The number of promoted electrons in H₂BLi from density matrices under an energy cap

H₂BLi is planar (yz), with B–Li in that order along the twofold axis z. It has B–H = 1.22 Å, B–Li = 2.19 Å and ∠HBLi = 125°. Ĥ is the Coulomb Hamiltonian of 6 electrons (4 more are frozen) in 8 orbitals: 3a₁² 1b₂² 4a₁² of Hartree–Fock (RHF) in cc-pVDZ, and the span of their 5 most occupied MP2 natural virtuals. Its rounded integrals define a finite-basis problem, not the continuum one. Energies are in mEh, with totals counted from E(RHF) = −33.214 Eh. The Fock levels are 3a₁ −605 (48% on B), 1b₂ −412 (51% on H), 4a₁ −260 (67% on B), 1b₁ 222 (87% on B), 5a₁ 373, 2b₂ 486, 3b₂ 574 and 6a₁ 640 (51% on B). Percentages are uncertified weights of orbitals on sets of like atoms and, below, of vectors in excitations i → a of the RHF determinant (only the largest are listed).

ψ is the lowest of 358 ¹A₁ states (in C₂v), and A is the number of promoted electrons, the total occupation of the orbitals that RHF leaves empty. Operators are projected on these states. Enclose ⟨A⟩ in ψ by semidefinite programs over the 403 elements of the one- and two-electron density matrices, given the electron number N, the spin S and an upper bound U on the energy. Bounds are rounded outwards. Widths are taken from the printed bounds; other table entries, intermediate steps and diagnostics use unrounded values.

The one-electron matrix of A has the rounded eigenvalues 0 (×3), 1 (×5). Filling the unrounded ones from either end with 3 pairs gives A₋ = 0 ≤ A ≤ A₊ = 6. Every state has ⟨O†O⟩ ≥ 0 for O ~ aa (D), a†a† (Q) and a†a (G), and ⟨O†O + OO†⟩ ≥ 0 for aaa (T1) and a†aa (T2). For O ~ a†a that keep its spin and spatial symmetry, the eigenstate ψ also obeys 9 Brillouin equations ⟨[Ĥ, O]⟩ = 0 (B) and, being the lowest, stability, ⟨[O†, [Ĥ, O]]⟩ ≥ 0 (St). So ⟨A⟩ lies between the extremes of A over all density matrices that pass these tests and have ⟨Ĥ⟩ ≤ U; no gap is needed. With U = −63.48, from full CI, verified dual solutions give these intervals, whose widths are in units of 0.122, the distance from RHF's 0 to the uncertified true 0.122:
conditions | largest block | seconds | energy ≥ | ⟨A⟩ | width
D and occupations ≤ 2 | 17 | 0.49 | −1170 | [A₋, 2.93] | 24
DQ | 17 | 0.78 | −239 | [0.00, 2.11] | 17
DQG | 26 | 1.5 | −76 | [0.04, 0.33] | 2.4
DQG + B | 26 | 1.6 | −76 | [0.04, 0.33] | 2.4
DQG + T1 + T2 | 184 | 43 | −63.72 | [0.107, 0.141] | 0.28
DQG + T1 + T2 + B | 184 | 44 | −63.72 | [0.107, 0.141] | 0.28

B removes under 3% of the DQG width. It cannot raise the energy bound, since the relaxed set is closed under orbital rotations. T1 and T2 take the distance from that bound to U from 12.52 to 0.24, for which a square-root law predicts a width of 0.29×√(0.24/12.52) ≈ 0.040; it is 0.034. Keeping occupations between 0 and 2, DQG + B gives [0.03, 0.51] without D, [0.04, 0.37] without Q and [0.00, 2.11] without G.

On states of this N and S, with the squares O†O sorted by O's spin, the DQG certificates read, with rounded multipliers, A − 0.04 ⪰ 0.00286(U − Ĥ) + squares, whose mean in ψ includes 30% from singlet G, 30% from singlet D and 16% from triplet D; and 0.33 − A ⪰ 0.00881(U − Ĥ) + squares, whose mean in ψ includes 42% from singlet G, 23% from singlet D and 15% from triplet G. DQG's extreme one-electron density matrices (uncertified) differ most in:
element | of A | at the minimum | in ψ | at the maximum
4a₁ | 0 | 1.977 | 1.927 | 1.776
1b₁ | 1 | 0.009 | 0.042 | 0.167
5a₁ | 1 | 0.012 | 0.030 | 0.056
1b₂ | 0 | 1.986 | 1.973 | 1.948
The minimum has |⟨[Ĥ, O]⟩| = 6.0 for the rotation of 1b₂ into 2b₂, and a violated doublet T2 condition, led by a†(1b₂) a(3a₁) a(6a₁). The maximum has |⟨[Ĥ, O]⟩| = 6.9 for the rotation of 1b₂ into 2b₂, and a violated doublet T2 condition, led by a†(1b₁) a(1b₁) a(4a₁).

Looser caps give these intervals, beside the extremes over genuine states under the same cap:
cap U | all ¹A₁ states (uncertified) | DQG | DQG + B | DQG + B + St
none | – | [A₋, A₊] | [A₋, A₊] | [A₋, 4.84]
0 (RHF) | [0.00, 0.63] | [A₋, 0.75] | [A₋, 0.75] | [A₋, 0.75]
−61.1 (CISD) | [0.08, 0.18] | [0.04, 0.35] | [0.04, 0.35] | [0.04, 0.35]
−63.48 (full CI) | [0.1206, 0.1238] | [0.04, 0.33] | [0.04, 0.33] | [0.04, 0.33]

With no cap, B and St leave 81% of DQG's interval, and B alone 100%. Every other configuration has A ≥ 1, so the RHF determinant has a weight of at least 0.859 in ψ.